The order of the low levels of He₂H₂⁴⁺ (line, R = 2.5 bohr)

Two electrons move in the continuum around fixed nuclei: He(1), He(2), H(1) and H(2) lie on a line in that order, with spacing R, where R = 2.5. In atomic units Ĥ = h₁ + h₂ + 1/r₁₂, with h = −∇²/2 − 2/r_He(1) − 2/r_He(2) − 1/r_H(1) − 1/r_H(2). Energies omit the nuclear repulsion, 1/2.5 + 2/2.5 + 4/2.5 + 2·2/5 + 2/7.5 ≈ 3.867. The point group is C∞v, of whose rotations about the z axis only multiples of 45° are used to sort the states. Levels are numbered 1¹Σ⁺, 2¹Σ⁺, … in each sector. How much of their order can be proved?

Bounds are rounded outwards (lower ones down, upper ones up). Gaps come from the printed numbers.

The states of h below −0.84 are counted by the eigenvalues above 1 of its Birman–Schwinger kernel. Expanding that in 2024 Sturmians, with a bound on the rest, shows that eigenvalue number 25 is at most 0.976, so there are only 24: 10×σ + 5×π + 2×δ. Gaussian orbitals |i⟩ approximate those, and 2×π + 3×σ more allow for correlation. Bounds on their residuals prove h ≥ Σ eᵢ|i⟩⟨i| − 0.84(1 − P), where P projects on all 31. These are the main ones used below, with their radius about the centre of charge, their mean inverse distance from each kind of centre (which shows where they sit) and their e:

orbital | √⟨r²⟩ | ⟨1/r_He(1)⟩ | ⟨1/r_He(2)⟩ | ⟨1/r_H(1)⟩ | ⟨1/r_H(2)⟩ | e
1σ | 1.25 | 0.53 | 1.85 | 0.38 | 0.19 | −3.426
2σ | 2.84 | 1.87 | 0.59 | 0.23 | 0.14 | −3.118
3σ | 2.35 | 0.24 | 0.48 | 1.06 | 0.38 | −2.073
5σ | 3.7 | 0.26 | 0.46 | 0.40 | 0.66 | −1.549

Without repulsion a configuration has its bare energy, the sum of its e. A state with an electron outside P is only known to lie above −3.426 − 0.84 = −4.266, a ceiling on every bound from these orbitals. Bazley's projection restores part of the repulsion: by Cauchy–Schwarz, 1/r₁₂ is at least the operator that is (Q r₁₂ Q)⁻¹ on a set Q of configurations and 0 elsewhere, so that replacement lowers every level. Here Q holds all 961 products, and the true Ĥ in the same space gives upper bounds (47 s). Each gap is relative to the level's distance below the one-electron ion at −3.424.

level | leading configuration (uncertified) | its bare energy | lower | upper | gap
1¹Σ⁺ | 1σ 2σ 54% | −3.426 − 3.118 = −6.544 | −6.193 | −6.172 | 0.76%
1³Σ⁺ | 1σ 2σ over 99% | −3.426 − 3.118 = −6.544 | −6.143 | −6.130 | 0.48%
2¹Σ⁺ | (1σ)² 55% | −3.426 − 3.426 = −6.852 | −5.739 | −5.635 | 4.7%
3¹Σ⁺ | (2σ)² 68% | −3.118 − 3.118 = −6.236 | −5.299 | −5.159 | 8.1%
2³Σ⁺ | 1σ 3σ 88% | −3.426 − 2.073 = −5.499 | −5.139 | −5.130 | 0.53%
4¹Σ⁺ | 1σ 3σ 69% | −3.426 − 2.073 = −5.499 | −5.115 | −5.089 | 1.6%
3³Σ⁺ | 2σ 3σ 89% | −3.118 − 2.073 = −5.191 | −4.939 | −4.931 | 0.53%
5¹Σ⁺ | 2σ 3σ 81% | −3.118 − 2.073 = −5.191 | −4.927 | −4.912 | 1.0%
4³Σ⁺ | 1σ 5σ 51% | −3.426 − 1.549 = −4.975 | −4.738 | −4.727 | 0.84%

The same calculation puts every other level at −4.720 or above, so exactly 5·1 + 4·3 = 17 states lie lower, counting each level's spin and spatial degeneracy. The proved order is 1¹Σ⁺ < 1³Σ⁺ < 2¹Σ⁺ < 3¹Σ⁺ < 2³Σ⁺ < 4¹Σ⁺ < 3³Σ⁺ < 5¹Σ⁺ < 4³Σ⁺. Repulsion puts 1³Σ⁺ below 2¹Σ⁺, although 1σ 2σ starts 0.308 above (1σ)².

Separate Temple–Lehmann bounds with correlated Gaussians narrow 1¹Σ⁺ to [−6.1750762, −6.1750219] and 1³Σ⁺ to [−6.1315273, −6.1315146].

Where one configuration makes up at least half of both a triplet and a singlet of the same symmetry, the best of these enclosures test Hund's rule. The means are those of the pure configuration in each spin:

configuration | levels | ⟨r₁₂⟩ | ⟨1/r₁₂⟩ | singlet − triplet | lower level
1σ 2σ | 1³Σ⁺, 1¹Σ⁺ | 2.60, 2.08 | 0.415, 0.703 | [−0.0435616, −0.0434946] | singlet
1σ 3σ | 2³Σ⁺, 4¹Σ⁺ | 2.87, 2.79 | 0.409, 0.465 | [0.015, 0.050] | triplet
2σ 3σ | 3³Σ⁺, 5¹Σ⁺ | 4.55, 4.50 | 0.255, 0.272 | [0.004, 0.027] | triplet